Gap of a valence-bond solid of spin 3

An infinite chain repeats the sites A, B, of spins 3, 3. H = Σhᵢ has 2P(5) + 2P(6) on AB and 3P(3) + P(4) + P(5) + P(6) on BA, where P(J) projects two neighbours on total spin J. Bound the bulk gap Δ.

All bounds are rounded outwards (lower ones down, upper ones up). The percentage width comes from the printed bounds, as does the factor after “at least”, which is rounded down.

The ground state Ω has n = 2, 4 spin-½ singlets on AB, BA, which caps J at 4, 2, and is unique by the AKLT argument. With x = Sᵢ·Sᵢ₊₁:
AB: J = 0, 1, 2, 3, 4, 5, 6 has x = −12, −11, −9, −6, −2, 3, 9, so h = −(x + 12)(x + 11)(x + 9)(x + 6)(x + 2)(5x − 48)/1871100
BA: J = 0, 1, 2, 3, 4, 5, 6 has x = −12, −11, −9, −6, −2, 3, 9, so h = −(x + 12)(x + 11)(x + 9)(19x³ − 196x² + 144x + 684)/340200

Upper bounds. The single mode ΣuᵢSᵢᶻΩ is orthogonal to Ω. Sᵢᶻ raises a bond's total spin J by at most 1, so the bond costs K|uᵢ − uᵢ₊₁|², with K the product of the top J's probability, the mean squared matrix element and the first penalty. Correlations are ⟨SᵢᶻSⱼᶻ⟩ = (Sᵢ+1)(Sⱼ+1)/3 times −n/(n+2) for each bond between.
bond | J: probability | squared element | K | −n/(n+2)
AB | 0: 3/35, 1: 8/35, 2: 72/245, 3: 9/35, 4: 33/245 | 4 → 5: 10/9 | 44/147 | −1/2
BA | 0: 5/21, 1: 10/21, 2: 2/7 | 2 → 3: 2 | 12/7 | −2/3
For uᵢ = (−1)ⁱ a cell has energy 1184/147 and squared norm 112/3, so Δ ≤ 74/343. Optimizing a plane wave that alters Ω's matrix-product tensors on 1, 2 sites (22, 160 parameters, 0.1 s) gives Δ ≤ 0.157, 0.0998 at a phase per cell of 0. On 1 site, waves with Sᶻ = 0, 1, 2 give 0.157, 0.157, 0.420.

On three sites the penalized spins of the two bonds overlap by 6j symbols. The lowest sectors of h₁ + h₂ with several states in which both bonds can be penalized:
sites | total spin | bond spins | overlaps | least nonzero level
ABA | 2 | 5 × 3,4,5 | [[√77/21,1/7,1/42]] | (E − 1)(882E³ − 5292E² + 8741E − 4257) = 0, E = 0.9262
ABA | 3 | 5,6 × 3,4,5,6 | [[√77/14,17√11/154,3/28,√143/924], [√91/42,3√13/154,√143/924,1/924]] | 0.4355
ABA | 4 | 5,6 × 3,4,5,6 | [[√455/42,13√429/462,23/84,√55/132], [√1001/66,√195/66,√55/132,1/132]] | 0.08067
ABA | 5 | 5,6 × 3,4,5,6 | [[0,2√11/11,1/2,√110/66], [√2002/66,3√10/22,√110/66,1/33]] | (E − 1)(1782E⁴ − 16038E³ + 47295E² − 53028E + 19747) = 0, E = 0.8274
ABA | 6 | 5,6 × 3,4,5,6 | [[−√14/6,1/√22,2/3,2√33/33], [√462/33,3√6/11,2√33/33,1/11]] | 1
ABA | 7 | 5,6 × 4,5,6 | [[−2√11/11,1/2,√187/22], [2√17/11,√187/22,5/22]] | 1
BAB has the same least levels as ABA.
Over all sectors, listed or not, the nonzero levels are at least 0.0806 on ABA and BAB. As H² ≥ Σ(hᵢ + hᵢ₊₁)² − Σhᵢ², and h² is at most its largest weight times h, H² ≥ γH holds with γ, set by BA, equal to 0.0806 + 0.0806 − 3, which is not positive.

Lower bounds. Let εₘ be the least nonzero level of m consecutive terms with open ends. Terms more than 1 apart commute, so their products are ≥ 0, and ‖h‖ ≤ 3. Squaring the block and adding its translates, as Knabe did, then gives Δ ≥ (mεₘ − 3)/(m − 1), which no length below makes positive. More flexibly, a semidefinite program makes Σᵢⱼhᵢhⱼ/(m − |i − j|) − γΣhᵢ/m + Y⊗1 − 1⊗Y ≥ 0 on the block, where Y acts on the excited states of m − 1 terms, within each total spin. Over all translates Y cancels and only distant products are missing, so H² ≥ γH and Δ ≥ γ.
m | largest matrix | εₘ ≥ | its total spin and sites | unknowns in Y | γ | seconds
2 | 7 | 0.0806 | 4, ABA | 6 | fails (≈ −1.7) | 0.06
3 | 33 | 0.0686 | 2, ABAB | 182 | fails (≈ −0.24) | 0.4
4 | 189 | 0.0854 | 4, ABABA | 5784 | 0.0291 | 52

What mattered at m = 4. Each version of that inequality is limited by a worst block state (uncertified), whose products at distance 0, 1, … add up to about the best γ, in units of its energy. With Y = 0 it has 13, 37, 37, 13% of its energy on successive terms (averaged over degenerate states), whereas Y forces equal shares, on average over where the block starts.
version | % of its energy in the leading parts of h | products by distance | γ
Y = 0 | AB(5): 44, BA(3): 38, AB(6): 12, BA(4): 4, the rest: 2 | 2.326, −3.020, 0.261, 0.018 | none
no products beyond distance 1 | AB(5): 38, BA(3): 27, BA(4): 19, AB(6): 13, the rest: 3 | 2.053, −2.689 | none
full | AB(5): 46, BA(3): 27, BA(4): 17, AB(6): 8, the rest: 2 | 2.0743, −2.4232, 0.3571, 0.0211 | 0.0291

So 0.0291 ≤ Δ ≤ 0.0998, a width of 71% of the upper bound. The bound from the best explicit u above is too high by a factor of at least 2.1.